# Squares built from the electrons' equations of motion: one N–H σ bond and one Si–C σ bond of the molecule N[Si]1=CN1

The molecule CH₄N₂Si (SMILES N[Si]1=CN1, with its heavy atoms numbered from the left). Bond lengths in Å: Si–C 1.80; N1–H6 1.01. We keep 4 electrons in 4 atom-centred combinations of RHF/cc-pVDZ orbitals, and freeze the other 34. They are 1 = sp(N1→H6), 2 = s(H6), 3 = sp(Si→C), 4 = sp(C→Si). Only the Coulomb integrals (pp|qq) are kept, and the mean field of the others is included in h.

H = Σ h_pq E_pq + ½ Σ (pq|rs) (E_pq E_rs − δ_qr E_ps), where E_pq = a†_p↑ a_q↑ + a†_p↓ a_q↓. It is defined by these rounded integrals, in units of 5 millihartree, with h_pq = h_qp and (pq|rs) = (qp|rs) = (rs|pq). Any others are zero.
h11 = −342, h22 = −247, h33 = −239, h44 = −198, h12 = −85, h13 = 13, h14 = −4, h23 = −1, h24 = −7, h34 = −48
(11|11) = 188, (11|22) = 106, (11|33) = 45, (11|44) = 31, (22|22) = 158, (22|33) = 34, (22|44) = 26, (33|33) = 102, (33|44) = 71, (44|44) = 141

Proved bounds are rounded outwards, and the gaps between them come from the printed numbers. Means, estimates and other approximate numbers below are rounded one at a time, so a list of them can miss its exact total in the last digit, and one that shows as zero may just be small. The bounds and gains that are used to compare choices come from unrounded coefficients, so a proof with rounded ones can differ from them. Choices that are combined are tuned again together, so their gains do not simply add.

The aim is to bound the lowest energy E of 4 electrons from below, with one pair of squares for each spin orbital. Write a1 = a_1↑, s1↓ = 2 a†_1↓ a_1↓ − 1, z1 = E_11 − 1, T12 = E_12 + E_21 and |A|² = A†A. In these terms,
H = −713 − 66 z1 − 2 z2 − 38 z3 + 0.5 z4 − 85 T12 + 13 T13 − 4 T14 − T23 − 7 T24 − 48 T34 + 94 z1² + 79 z2² + 51 z3² + 70.5 z4² + 106 z1 z2 + 45 z1 z3 + 31 z1 z4 + 34 z2 z3 + 26 z2 z4 + 71 z3 z4

## A trial state

For an upper bound use a Gutzwiller state ψ. Start from the determinant with these molecular orbitals, given as unnormalized combinations of orbitals 1 to 4:
two electrons in each of (20, 15, −1, 1) and (−1, 1, 20, 17)
Expand it in occupations of the original orbitals, and multiply each term by g_p for every doubly occupied p, with g = (0.85, 0.8, 0.9, 0.7).
Summing exactly over its determinants gives, after rounding,
⟨z⟩ ≈ (0.25, −0.25, 0.22, −0.22), with the variances (0.39, 0.39, 0.38, 0.38)
⟨T12⟩ ≈ 1.89, ⟨T13⟩ ≈ −0.21, ⟨T14⟩ ≈ 0.05, ⟨T23⟩ ≈ 0.05, ⟨T24⟩ ≈ 0.20, ⟨T34⟩ ≈ 1.89
and E ≤ −940.95.

## The squares

The commutator [a_p, H] is a sum of hops h_pq a_q, plus a_p times the potential of the other electrons. Take an operator of that form, with adjustable coefficients:
B_p = (φ_p + Δ_p s_p↓) a_p + Σ f_pq a_q, with φ_p = v_p + Σ Λ_pq z_q, and both sums over q ≠ p.
If B_p were exactly [a_p, H − μN], and removing an electron from p and adding one to it each cost a sharp energy w, measured from the chemical potential μ, then w a_p + B_p and w a_p† − B_p† would both annihilate the ground state. Scaling w and B_p together only changes the weight of their squares, so our w needn't be that energy. So let G_p be (|w a_p + B_p|² + |w a_p† − B_p†|²)/4w, plus the same with the spins exchanged. Its terms with six fermion operators cancel, and expanding gives
G_p = w/2 + ½ Σ f_pq (1 − Λ_pq/2w) T_pq + Δ_p (2 z_p² − 1) + (1 + Δ_p/w) φ_p z_p + (Σ f_pq² + Δ_p² + φ_p²)/2w ≥ 0.
We allow an f_pq only where h_pq isn't zero. Then f_pq + f_qp ≈ 2 h_pq would pay for a whole hop, though it is usually best to pay for only part. Each Δ_p takes 2 Δ_p z_p² out of the repulsion, and the constant is least when w² ≈ Σ f_pq² + Δ_p² + v_p². Whatever hopping is left over can still be bounded by filling levels, and whatever repulsion is left over can be dropped, so long as it stays positive.

## Using only each orbital's own repulsion

Begin with every Λ = 0. For charges that add up to zero, the repulsion is at least about 23.2 Σ z², so equal Δ could be at most about 11.6. Tuning all the coefficients numerically, and keeping the best of five attempts after rounding, gives
w1 = 110, B1 = (−31.1 + 19 s1↓) a1 − 103.5 a2 + 17.9 a3 − 4.8 a4
w2 = 64.7, B2 = (19.3 + 12.9 s2↓) a2 − 60.9 a1 − 1.8 a3 − 7.9 a4
w3 = 15.8, B3 = (−4.5 + 3.4 s3↓) a3 + 2.6 a1 − 0.4 a2 − 14.8 a4
w4 = 82.8, B4 = (23.4 + 20.2 s4↓) a4 − 3.6 a1 − 10.1 a2 − 77.5 a3

Expanded and rounded, without the terms that round to zero, these give
G1 ≈ 92.3 − 36.5 z1 − 51.8 T12 + 9 T13 − 2.4 T14 + 38 z1²
G2 ≈ 52.8 + 23.1 z2 − 30.5 T12 − 0.9 T23 − 4 T24 + 25.8 z2²
G3 ≈ 12.7 − 5.5 z3 + 1.3 T13 − 0.2 T23 − 7.4 T34 + 6.8 z3²
G4 ≈ 63.9 + 29.1 z4 − 1.8 T14 − 5.1 T24 − 38.8 T34 + 40.4 z4²

What the unrounded G leave is
H − Σ G ≈ −934.7 − 29.5 z1 − 25.1 z2 − 32.5 z3 − 28.6 z4 − 2.8 T12 + 2.8 T13 + 0.2 T14 + 0.1 T23 + 2 T24 − 1.9 T34 + 56 z1² + 53.2 z2² + 44.2 z3² + 30.1 z4² + 106 z1 z2 + 45 z1 z3 + 31 z1 z4 + 34 z2 z3 + 26 z2 z4 + 71 z3 z4
Exact elimination shows that its quadratic part W(z), before rounding, is nonnegative for charges that add up to zero, so we can drop the square W(z − m), with the tuned centre m = (0.08, −0.09, 0.36, −0.35), which has the same sum as z. With the unrounded coefficients, that leaves a constant of at least −838.45 and a matrix of terms in the E_pq whose eigenvalues, rounded down, are −29.29, −24.05, −24.03 and −19.51. Filling the lowest gives E ≥ −838.45 − 2·29.29 − 2·24.05 = −945.13.

The lower bound is at most 4.18 below the upper bound. Evaluating each nonnegative part in ψ shows where that slack lies.

| part | slack |
| --- | --- |
| G1 | 0.39 |
| G2 | 0.14 |
| G3 | 0.07 |
| G4 | 0.23 |
| the dropped square W(z − m) | 3.12 |
| the one-electron part, above its minimum | 0.23 |

## Adding the other orbitals' charges

The Δ are limited by the patterns of charges on which W nearly vanishes, and it is smallest on about (1.0, −1.0, −1.0, 1.0). These squares make each charge fluctuate, but say nothing about how different charges are correlated, so the bound acts as if they fluctuated together in the cheapest way. A term Λ_pq lets G_p limit the covariance of z_p and z_q, so it should help most where the covariance that the bound assumes is furthest from that in ψ. The table has every pair. The last column is the gain from allowing that pair's two Λ (computed, allowing several squares for each orbital, and not proved).

| pair | covariance that the bound assumes | in ψ | gain |
| --- | --- | --- | --- |
| 1–2 | −0.38 | −0.38 | 0.68 |
| 1–3 | −0.38 | −0.01 | 2.17 |
| 1–4 | 0.37 | 0.00 | 2.20 |
| 2–3 | 0.37 | 0.00 | 2.18 |
| 2–4 | −0.37 | 0.00 | 2.12 |
| 3–4 | −0.36 | −0.37 | 0.67 |

A pair can help with others though not alone, so we start from all those in the table, and leave out each in turn, smallest gain first, if 90% of their combined gain remains. With several squares still allowed, all the pairs in the table would together gain about 3.00, and 1–4 and 2–4 alone give 2.72 of that. With nothing rounded and no margin left for rounding, the whole table would raise the bound from about −944.88 to −941.88 (computed, not proved). Tuning again as before, with just one G for each orbital, gives
w1 = 107.8, B1 = (−32.9 + 17.8 s1↓ − 3.6 z4) a1 − 101.6 a2 + 14.7 a3 − 4.8 a4
w2 = 70, B2 = (20.6 + 15.5 s2↓ + 2 z4) a2 − 66 a1 − 1.5 a3 − 6.6 a4
w3 = 72.1, B3 = (−19.8 + 17.9 s3↓) a3 + 9.8 a1 − 1.5 a2 − 67.4 a4
w4 = 30.1, B4 = (9.6 + 7.1 s4↓ − 41.2 z1 − 41.6 z2) a4 − 2.2 a1 − 4.8 a2 − 28.1 a3

Expanded and rounded, without the terms that round to zero, these give
G1 ≈ 91.6 − 38.3 z1 + 1.1 z4 − 50.8 T12 + 7.4 T13 − 2.4 T14 + 35.6 z1² + 0.1 z4² − 4.2 z1 z4
G2 ≈ 55.7 + 25.2 z2 + 0.6 z4 − 33 T12 − 0.8 T23 − 3.3 T24 + 31 z2² + 2.4 z2 z4
G3 ≈ 55.3 − 24.7 z3 + 4.9 T13 − 0.8 T23 − 33.7 T34 + 35.8 z3²
G4 ≈ 23.9 − 13.1 z1 − 13.3 z2 + 11.9 z4 − 1.9 T14 − 4.1 T24 − 14.1 T34 + 28.2 z1² + 28.7 z2² + 14.2 z4² + 56.9 z1 z2 − 50.9 z1 z4 − 51.4 z2 z4

What the unrounded G leave is
H − Σ G ≈ −939.4 − 14.5 z1 − 13.9 z2 − 13.3 z3 − 13.1 z4 − 1.2 T12 + 0.8 T13 + 0.3 T14 + 0.5 T23 + 0.3 T24 − 0.3 T34 + 30.2 z1² + 19.3 z2² + 15.2 z3² + 56.2 z4² + 49.1 z1 z2 + 45 z1 z3 + 86.1 z1 z4 + 34 z2 z3 + 75 z2 z4 + 71 z3 z4
Exact elimination shows that its quadratic part W(z), before rounding, is nonnegative for charges that add up to zero, so we can drop the square W(z − m), with the tuned centre m = (0.13, −0.12, 0.03, −0.04), which has the same sum as z. With the unrounded coefficients, that leaves a constant of at least −884.02 and a matrix of terms in the E_pq whose eigenvalues, rounded down, are −16.03, −13.22, −13.21 and −12.99. Filling the lowest gives E ≥ −884.02 − 2·16.03 − 2·13.22 = −942.52.

The lower bound is at most 1.57 below the upper bound. Evaluating each nonnegative part in ψ shows where that slack lies.

| part | slack |
| --- | --- |
| G1 | 0.27 |
| G2 | 0.22 |
| G3 | 0.26 |
| G4 | 0.40 |
| the dropped square W(z − m) | 0.33 |
| the one-electron part, above its minimum | 0.09 |

## Result

So −942.52 ≤ E ≤ −940.95 is proved for this Hamiltonian. The window is 1.57 wide (about 7.9 millihartree). Diagonalizing in floating point gives E ≈ −941.02, which isn't part of the proof.

# The same method for H₅⁻ as a square pyramid with edges of 0.95 Å

H₅⁻, as a square pyramid (apex last) with edges of 0.95 Å. We keep all 6 electrons, in 5 atom-centred combinations of RHF/STO-6G orbitals. They are 1 = s(H1), 2 = s(H2), 3 = s(H3), 4 = s(H4), 5 = s(H5). Only the Coulomb integrals (pp|qq) are kept, and the mean field of the others is included in h.

H = Σ h_pq E_pq + ½ Σ (pq|rs) (E_pq E_rs − δ_qr E_ps), where E_pq = a†_p↑ a_q↑ + a†_p↓ a_q↓. It is defined by these rounded integrals, in units of 10 millihartree, with h_pq = h_qp and (pq|rs) = (qp|rs) = (rs|pq). Any others are zero.
h11 = −212, h22 = −212, h33 = −212, h44 = −212, h55 = −224, h12 = −27, h13 = 8, h14 = −27, h15 = −19, h23 = −27, h24 = 8, h25 = −19, h34 = −27, h35 = −19, h45 = −19
(11|11) = 90, (11|22) = 46, (11|33) = 33, (11|44) = 46, (11|55) = 45, (22|22) = 90, (22|33) = 46, (22|44) = 33, (22|55) = 45, (33|33) = 90, (33|44) = 46, (33|55) = 45, (44|44) = 90, (44|55) = 45, (55|55) = 91

The aim is to bound the lowest energy E of 6 electrons from below, with one pair of squares for each spin orbital. Write a1 = a_1↑, s1↓ = 2 a†_1↓ a_1↓ − 1, z1 = E_11 − 1, T12 = E_12 + E_21 and |A|² = A†A. In these terms,
H = −642 + 3 z1 + 3 z2 + 3 z3 + 3 z4 + 1.5 z5 − 27 T12 + 8 T13 − 27 T14 − 19 T15 − 27 T23 + 8 T24 − 19 T25 − 27 T34 − 19 T35 − 19 T45 + 45 z1² + 45 z2² + 45 z3² + 45 z4² + 45.5 z5² + 46 z1 z2 + 33 z1 z3 + 46 z1 z4 + 45 z1 z5 + 46 z2 z3 + 33 z2 z4 + 45 z2 z5 + 46 z3 z4 + 45 z3 z5 + 45 z4 z5

## A trial state

For an upper bound use a Gutzwiller state ψ. Start from the determinant with these molecular orbitals, given as unnormalized combinations of orbitals 1 to 5:
two electrons in each of (11, 20, 4, −5, 8), (−13, 3, 20, 3, 4) and (11, −5, 4, 20, 8)
Expand it in occupations of the original orbitals, and multiply each term by g_p for every doubly occupied p, with g = (0.65, 0.65, 0.65, 0.65, 0.8).
Summing exactly over its determinants gives, after rounding,
⟨z⟩ ≈ (0.33, 0.33, 0.35, 0.33, −0.35), with the variances (0.35, 0.35, 0.34, 0.35, 0.38)
⟨T12⟩ ≈ 0.69, ⟨T13⟩ ≈ −1.24, ⟨T14⟩ ≈ 0.69, ⟨T15⟩ ≈ 0.87, ⟨T23⟩ ≈ 0.61, ⟨T24⟩ ≈ −1.26, ⟨T25⟩ ≈ 0.90, ⟨T34⟩ ≈ 0.61, ⟨T35⟩ ≈ 0.97, ⟨T45⟩ ≈ 0.90
and E ≤ −721.22.

## Using only each orbital's own repulsion

Begin with every Λ = 0. For charges that add up to zero, the repulsion is at least about 15.5 Σ z², so equal Δ could be at most about 7.8. Tuning all the coefficients numerically, and keeping the best of five attempts after rounding, gives
w1 = 15, B1 = (−6.3 + 7.7 s1↓) a1 − 5.8 a2 + 7.6 a3 − 5.8 a4 − 5.4 a5
w2 = 15, B2 = (−6.3 + 7.7 s2↓) a2 − 5.8 a1 − 5.8 a3 + 7.6 a4 − 5.4 a5
w3 = 15, B3 = (−6.3 + 7.7 s3↓) a3 + 7.6 a1 − 5.8 a2 − 5.8 a4 − 5.4 a5
w4 = 15, B4 = (−6.3 + 7.7 s4↓) a4 − 5.8 a1 + 7.6 a2 − 5.8 a3 − 5.4 a5
w5 = 16.8, B5 = (3.2 + 11.7 s5↓) a5 − 6 a1 − 6 a2 − 6 a3 − 6 a4

Expanded and rounded, without the terms that round to zero, these give
G1 ≈ 8.2 − 9.5 z1 − 2.9 T12 + 3.8 T13 − 2.9 T14 − 2.7 T15 + 15.4 z1²
G2 ≈ 8.2 − 9.5 z2 − 2.9 T12 − 2.9 T23 + 3.8 T24 − 2.7 T25 + 15.4 z2²
G3 ≈ 8.2 − 9.5 z3 + 3.8 T13 − 2.9 T23 − 2.9 T34 − 2.7 T35 + 15.4 z3²
G4 ≈ 8.2 − 9.5 z4 − 2.9 T14 + 3.8 T24 − 2.9 T34 − 2.7 T45 + 15.4 z4²
G5 ≈ 5.4 + 5.4 z5 − 3 T15 − 3 T25 − 3 T35 − 3 T45 + 23.4 z5²

What the unrounded G leave is
H − Σ G ≈ −680.3 + 12.5 z1 + 12.5 z2 + 12.5 z3 + 12.5 z4 − 3.9 z5 − 21.2 T12 + 0.4 T13 − 21.2 T14 − 13.3 T15 − 21.2 T23 + 0.4 T24 − 13.3 T25 − 21.2 T34 − 13.3 T35 − 13.3 T45 + 29.6 z1² + 29.6 z2² + 29.6 z3² + 29.6 z4² + 22.1 z5² + 46 z1 z2 + 33 z1 z3 + 46 z1 z4 + 45 z1 z5 + 46 z2 z3 + 33 z2 z4 + 45 z2 z5 + 46 z3 z4 + 45 z3 z5 + 45 z4 z5
Exact elimination shows that its quadratic part W(z), before rounding, is nonnegative for charges that add up to zero, so we can drop the square W(z − m), with the tuned centre m = (0.15, 0.15, 0.14, 0.15, 0.41), which has the same sum as z. With the unrounded coefficients, that leaves a constant of at least −976.3 and a matrix of terms in the E_pq whose eigenvalues, rounded down, are −0.86, 57.7, 57.75, 57.8 and 100.95. Filling the lowest gives E ≥ −976.3 − 2·0.86 + 2·57.7 + 2·57.75 = −747.12.

The lower bound is at most 25.90 below the upper bound.

| part | slack |
| --- | --- |
| G1 | 1.05 |
| G2 | 1.12 |
| G3 | 1.23 |
| G4 | 1.12 |
| G5 | 4.38 |
| the dropped square W(z − m) | 13.10 |
| the one-electron part, above its minimum | 3.90 |

## Adding the other orbitals' charges

The Δ are limited by the patterns of charges on which W nearly vanishes, and it is smallest on about (−0.8, 1.0, −0.8, 1.0, −0.4). The table has every pair. The last column is the gain from allowing that pair's two Λ (computed, allowing several squares for each orbital, and not proved).

| pair | covariance that the bound assumes | in ψ | gain |
| --- | --- | --- | --- |
| 1–2 | −0.21 | −0.06 | 1.76 |
| 1–3 | 0.22 | −0.15 | 3.55 |
| 1–4 | −0.21 | −0.06 | 1.76 |
| 1–5 | −0.04 | −0.09 | 0.00 |
| 2–3 | −0.21 | −0.05 | 1.76 |
| 2–4 | 0.22 | −0.15 | 3.55 |
| 2–5 | −0.04 | −0.09 | 0.00 |
| 3–4 | −0.21 | −0.05 | 1.76 |
| 3–5 | −0.04 | −0.11 | 0.00 |
| 4–5 | −0.04 | −0.09 | 0.00 |

A pair can help with others though not alone, so we start from all those in the table, and leave out each in turn, smallest gain first, if 90% of their combined gain remains. With several squares still allowed, all the pairs in the table would together gain about 7.25, and 1–3 and 2–4 alone give 7.18 of that. Tuning again as before, with just one G for each orbital, gives
w1 = 19.5, B1 = (−6.8 + 10.7 s1↓ − 4.2 z3) a1 − 7.8 a2 + 9.8 a3 − 7.8 a4 − 6.2 a5
w2 = 19.5, B2 = (−6.8 + 10.7 s2↓ − 4.2 z4) a2 − 7.8 a1 − 7.8 a3 + 9.8 a4 − 6.2 a5
w3 = 19.5, B3 = (−6.8 + 10.7 s3↓ − 4.2 z1) a3 + 9.8 a1 − 7.8 a2 − 7.8 a4 − 6.2 a5
w4 = 19.5, B4 = (−6.8 + 10.7 s4↓ − 4.2 z2) a4 − 7.8 a1 + 9.8 a2 − 7.8 a3 − 6.2 a5
w5 = 15.2, B5 = (1.2 + 11.7 s5↓) a5 − 4.8 a1 − 4.8 a2 − 4.8 a3 − 4.8 a4

Expanded and rounded, without the terms that round to zero, these give
G1 ≈ 9.7 − 10.5 z1 + 1.5 z3 − 3.9 T12 + 5.4 T13 − 3.9 T14 − 3.1 T15 + 21.4 z1² + 0.5 z3² − 6.5 z1 z3
G2 ≈ 9.7 − 10.5 z2 + 1.5 z4 − 3.9 T12 − 3.9 T23 + 5.4 T24 − 3.1 T25 + 21.4 z2² + 0.5 z4² − 6.5 z2 z4
G3 ≈ 9.7 + 1.5 z1 − 10.5 z3 + 5.4 T13 − 3.9 T23 − 3.9 T34 − 3.1 T35 + 0.5 z1² + 21.4 z3² − 6.5 z1 z3
G4 ≈ 9.7 + 1.5 z2 − 10.5 z4 − 3.9 T14 + 5.4 T24 − 3.9 T34 − 3.1 T45 + 0.5 z2² + 21.4 z4² − 6.5 z2 z4
G5 ≈ 3.5 + 2.1 z5 − 2.4 T15 − 2.4 T25 − 2.4 T35 − 2.4 T45 + 23.4 z5²

What the unrounded G leave is
H − Σ G ≈ −684.4 + 12.1 z1 + 12.1 z2 + 12.1 z3 + 12.1 z4 − 0.6 z5 − 19.2 T12 − 2.9 T13 − 19.2 T14 − 13.5 T15 − 19.2 T23 − 2.9 T24 − 13.5 T25 − 19.2 T34 − 13.5 T35 − 13.5 T45 + 23.1 z1² + 23.1 z2² + 23.1 z3² + 23.1 z4² + 22.1 z5² + 46 z1 z2 + 46 z1 z3 + 46 z1 z4 + 45 z1 z5 + 46 z2 z3 + 46 z2 z4 + 45 z2 z5 + 46 z3 z4 + 45 z3 z5 + 45 z4 z5
Exact elimination shows that its quadratic part W(z), before rounding, is nonnegative for charges that add up to zero, so we can drop the square W(z − m), with the tuned centre m = (0.16, 0.17, 0.16, 0.16, 0.35), which has the same sum as z. With the unrounded coefficients, that leaves a constant of at least −982.28 and a matrix of terms in the E_pq whose eigenvalues, rounded down, are −0.02, 60.62, 60.62, 60.62 and 93.31. Filling the lowest gives E ≥ −982.28 − 2·0.02 + 2·60.62 + 2·60.62 = −739.84.

The lower bound is at most 18.62 below the upper bound.

| part | slack |
| --- | --- |
| G1 | 2.13 |
| G2 | 2.27 |
| G3 | 2.44 |
| G4 | 2.27 |
| G5 | 5.84 |
| the dropped square W(z − m) | 0.31 |
| the one-electron part, above its minimum | 3.36 |

## Result

So −739.84 ≤ E ≤ −721.22 is proved for this Hamiltonian. The window is 18.62 wide (about 186 millihartree). Diagonalizing in floating point gives E ≈ −722.36, which isn't part of the proof.

# The same method for H₅⁻ as a square pyramid with edges of 1.45 Å

H₅⁻, as a square pyramid (apex last) with edges of 1.45 Å. We keep all 6 electrons, in 5 atom-centred combinations of RHF/STO-6G orbitals. They are 1 = s(H1), 2 = s(H2), 3 = s(H3), 4 = s(H4), 5 = s(H5). Only the Coulomb integrals (pp|qq) are kept, and the mean field of the others is included in h.

H = Σ h_pq E_pq + ½ Σ (pq|rs) (E_pq E_rs − δ_qr E_ps), where E_pq = a†_p↑ a_q↑ + a†_p↓ a_q↓. It is defined by these rounded integrals, in units of 10 millihartree, with h_pq = h_qp and (pq|rs) = (qp|rs) = (rs|pq). Any others are zero.
h11 = −173, h22 = −173, h33 = −173, h44 = −173, h55 = −182, h12 = −13, h13 = 2, h14 = −13, h15 = −10, h23 = −13, h24 = 2, h25 = −10, h34 = −13, h35 = −10, h45 = −10
(11|11) = 83, (11|22) = 34, (11|33) = 25, (11|44) = 34, (11|55) = 34, (22|22) = 83, (22|33) = 34, (22|44) = 25, (22|55) = 34, (33|33) = 83, (33|44) = 34, (33|55) = 34, (44|44) = 83, (44|55) = 34, (55|55) = 84

The aim is to bound the lowest energy E of 6 electrons from below, with one pair of squares for each spin orbital. Write a1 = a_1↑, s1↓ = 2 a†_1↓ a_1↓ − 1, z1 = E_11 − 1, T12 = E_12 + E_21 and |A|² = A†A. In these terms,
H = −552 − 4.5 z1 − 4.5 z2 − 4.5 z3 − 4.5 z4 − 4 z5 − 13 T12 + 2 T13 − 13 T14 − 10 T15 − 13 T23 + 2 T24 − 10 T25 − 13 T34 − 10 T35 − 10 T45 + 41.5 z1² + 41.5 z2² + 41.5 z3² + 41.5 z4² + 42 z5² + 34 z1 z2 + 25 z1 z3 + 34 z1 z4 + 34 z1 z5 + 34 z2 z3 + 25 z2 z4 + 34 z2 z5 + 34 z3 z4 + 34 z3 z5 + 34 z4 z5

## A trial state

For an upper bound use a Gutzwiller state ψ. Start from the determinant with these molecular orbitals, given as unnormalized combinations of orbitals 1 to 5:
two electrons in each of (20, 11, −5, 4, 8), (−5, 11, 20, 4, 8) and (3, −14, 3, 20, 3)
Expand it in occupations of the original orbitals, and multiply each term by g_p for every doubly occupied p, with g = (0.35, 0.35, 0.35, 0.35, 0.6).
Summing exactly over its determinants gives, after rounding,
⟨z⟩ ≈ (0.26, 0.26, 0.26, 0.27, −0.05), with the variances (0.25, 0.25, 0.25, 0.25, 0.35)
⟨T12⟩ ≈ 0.43, ⟨T13⟩ ≈ −1.09, ⟨T14⟩ ≈ 0.44, ⟨T15⟩ ≈ 0.87, ⟨T23⟩ ≈ 0.43, ⟨T24⟩ ≈ −1.09, ⟨T25⟩ ≈ 0.89, ⟨T34⟩ ≈ 0.44, ⟨T35⟩ ≈ 0.87, ⟨T45⟩ ≈ 0.86
and E ≤ −561.25.

## Using only each orbital's own repulsion

Begin with every Λ = 0. For charges that add up to zero, the repulsion is at least about 20.0 Σ z², so equal Δ could be at most about 10.0. Tuning all the coefficients numerically, and keeping the best of five attempts after rounding, gives
w1 = 15.6, B1 = (−5.7 + 9.9 s1↓) a1 − 6.6 a2 + 5.9 a3 − 6.6 a4 − 4.1 a5
w2 = 15.6, B2 = (−5.7 + 9.9 s2↓) a2 − 6.6 a1 − 6.6 a3 + 5.9 a4 − 4.1 a5
w3 = 15.6, B3 = (−5.7 + 9.9 s3↓) a3 + 5.9 a1 − 6.6 a2 − 6.6 a4 − 4.1 a5
w4 = 15.6, B4 = (−5.7 + 9.9 s4↓) a4 − 6.6 a1 + 5.9 a2 − 6.6 a3 − 4.1 a5
w5 = 14.6, B5 = (−3 + 12.4 s5↓) a5 − 3.8 a1 − 3.8 a2 − 3.8 a3 − 3.8 a4

Expanded and rounded, without the terms that round to zero, these give
G1 ≈ 6.5 − 9.3 z1 − 3.3 T12 + 3 T13 − 3.3 T14 − 2.1 T15 + 19.8 z1²
G2 ≈ 6.5 − 9.3 z2 − 3.3 T12 − 3.3 T23 + 3 T24 − 2.1 T25 + 19.8 z2²
G3 ≈ 6.5 − 9.3 z3 + 3 T13 − 3.3 T23 − 3.3 T34 − 2.1 T35 + 19.8 z3²
G4 ≈ 6.5 − 9.3 z4 − 3.3 T14 + 3 T24 − 3.3 T34 − 2.1 T45 + 19.8 z4²
G5 ≈ 2.5 − 5.5 z5 − 1.9 T15 − 1.9 T25 − 1.9 T35 − 1.9 T45 + 24.8 z5²

What the unrounded G leave is
H − Σ G ≈ −580.6 + 4.8 z1 + 4.8 z2 + 4.8 z3 + 4.8 z4 + 1.5 z5 − 6.4 T12 − 3.9 T13 − 6.4 T14 − 6.1 T15 − 6.4 T23 − 3.9 T24 − 6.1 T25 − 6.4 T34 − 6.1 T35 − 6.1 T45 + 21.7 z1² + 21.7 z2² + 21.7 z3² + 21.7 z4² + 17.2 z5² + 34 z1 z2 + 25 z1 z3 + 34 z1 z4 + 34 z1 z5 + 34 z2 z3 + 25 z2 z4 + 34 z2 z5 + 34 z3 z4 + 34 z3 z5 + 34 z4 z5
Exact elimination shows that its quadratic part W(z), before rounding, is nonnegative for charges that add up to zero, so we can drop the square W(z − m), with the tuned centre m = (0.17, 0.17, 0.17, 0.17, 0.32), which has the same sum as z. With the unrounded coefficients, that leaves a constant of at least −788.84 and a matrix of terms in the E_pq whose eigenvalues, rounded down, are 15.07, 42.78, 42.78, 42.78 and 47.78. Filling the lowest gives E ≥ −788.84 + 2·15.07 + 2·42.78 + 2·42.78 = −587.58.

The lower bound is at most 26.33 below the upper bound.

| part | slack |
| --- | --- |
| G1 | 2.50 |
| G2 | 2.51 |
| G3 | 2.50 |
| G4 | 2.48 |
| G5 | 4.71 |
| the dropped square W(z − m) | 6.38 |
| the one-electron part, above its minimum | 5.24 |
| rounding of the total and of the rows above | 0.01 |

## Adding the other orbitals' charges

The Δ are limited by the patterns of charges on which W nearly vanishes, and it is smallest on about (−0.7, 0.2, −0.7, 0.2, 1.0). The table has every pair. The last column is the gain from allowing that pair's two Λ (computed, allowing several squares for each orbital, and not proved).

| pair | covariance that the bound assumes | in ψ | gain |
| --- | --- | --- | --- |
| 1–2 | −0.16 | −0.04 | 0.99 |
| 1–3 | 0.17 | −0.09 | 1.90 |
| 1–4 | −0.16 | −0.04 | 0.99 |
| 1–5 | −0.02 | −0.09 | 0.00 |
| 2–3 | −0.16 | −0.04 | 0.99 |
| 2–4 | 0.17 | −0.09 | 1.90 |
| 2–5 | −0.02 | −0.09 | 0.00 |
| 3–4 | −0.16 | −0.04 | 0.99 |
| 3–5 | −0.02 | −0.09 | 0.00 |
| 4–5 | −0.02 | −0.09 | 0.00 |

A pair can help with others though not alone, so we start from all those in the table, and leave out each in turn, smallest gain first, if 90% of their combined gain remains. With several squares still allowed, all the pairs in the table would together gain about 3.68, and 1–3 and 2–4 alone give 3.66 of that. Tuning again as before, with just one G for each orbital, gives
w1 = 18.4, B1 = (−6 + 12.1 s1↓ − 2.7 z3) a1 − 7.8 a2 + 6.7 a3 − 7.8 a4 − 4.5 a5
w2 = 18.4, B2 = (−6 + 12.1 s2↓ − 2.7 z4) a2 − 7.8 a1 − 7.8 a3 + 6.7 a4 − 4.5 a5
w3 = 18.4, B3 = (−6 + 12.1 s3↓ − 2.7 z1) a3 + 6.7 a1 − 7.8 a2 − 7.8 a4 − 4.5 a5
w4 = 18.4, B4 = (−6 + 12.1 s4↓ − 2.7 z2) a4 − 7.8 a1 + 6.7 a2 − 7.8 a3 − 4.5 a5
w5 = 14.3, B5 = (−3.7 + 12.4 s5↓) a5 − 3.5 a1 − 3.5 a2 − 3.5 a3 − 3.5 a4

Expanded and rounded, without the terms that round to zero, these give
G1 ≈ 7.1 − 9.9 z1 + 0.9 z3 − 3.9 T12 + 3.6 T13 − 3.9 T14 − 2.3 T15 + 24.2 z1² + 0.2 z3² − 4.5 z1 z3
G2 ≈ 7.1 − 9.9 z2 + 0.9 z4 − 3.9 T12 − 3.9 T23 + 3.6 T24 − 2.3 T25 + 24.2 z2² + 0.2 z4² − 4.5 z2 z4
G3 ≈ 7.1 + 0.9 z1 − 9.9 z3 + 3.6 T13 − 3.9 T23 − 3.9 T34 − 2.3 T35 + 0.2 z1² + 24.2 z3² − 4.5 z1 z3
G4 ≈ 7.1 + 0.9 z2 − 9.9 z4 − 3.9 T14 + 3.6 T24 − 3.9 T34 − 2.3 T45 + 0.2 z2² + 24.2 z4² − 4.5 z2 z4
G5 ≈ 2.3 − 6.9 z5 − 1.8 T15 − 1.8 T25 − 1.8 T35 − 1.8 T45 + 24.8 z5²

What the unrounded G leave is
H − Σ G ≈ −582.9 + 4.6 z1 + 4.6 z2 + 4.6 z3 + 4.6 z4 + 2.9 z5 − 5.2 T12 − 5.2 T13 − 5.2 T14 − 6 T15 − 5.2 T23 − 5.2 T24 − 6 T25 − 5.2 T34 − 6 T35 − 6 T45 + 17.1 z1² + 17.1 z2² + 17.1 z3² + 17.1 z4² + 17.2 z5² + 34 z1 z2 + 34 z1 z3 + 34 z1 z4 + 34 z1 z5 + 34 z2 z3 + 34 z2 z4 + 34 z2 z5 + 34 z3 z4 + 34 z3 z5 + 34 z4 z5
Exact elimination shows that its quadratic part W(z), before rounding, is nonnegative for charges that add up to zero, so we can drop the square W(z − m), with the tuned centre m = (0.28, 0.27, 0.27, 0.27, −0.09), which has the same sum as z. With the unrounded coefficients, that leaves a constant of at least −791.18 and a matrix of terms in the E_pq whose eigenvalues, rounded down, are 16.08, 43.79, 43.79, 43.8 and 43.81. Filling the lowest gives E ≥ −791.18 + 2·16.08 + 2·43.79 + 2·43.79 = −583.86.

The lower bound is at most 22.61 below the upper bound.

| part | slack |
| --- | --- |
| G1 | 3.32 |
| G2 | 3.34 |
| G3 | 3.32 |
| G4 | 3.30 |
| G5 | 5.16 |
| the dropped square W(z − m) | 0.18 |
| the one-electron part, above its minimum | 4.00 |
| rounding of the total and of the rows above | −0.01 |

## Result

So −583.86 ≤ E ≤ −561.25 is proved for this Hamiltonian. The window is 22.61 wide (about 226 millihartree). Diagonalizing in floating point gives E ≈ −562.86, which isn't part of the proof.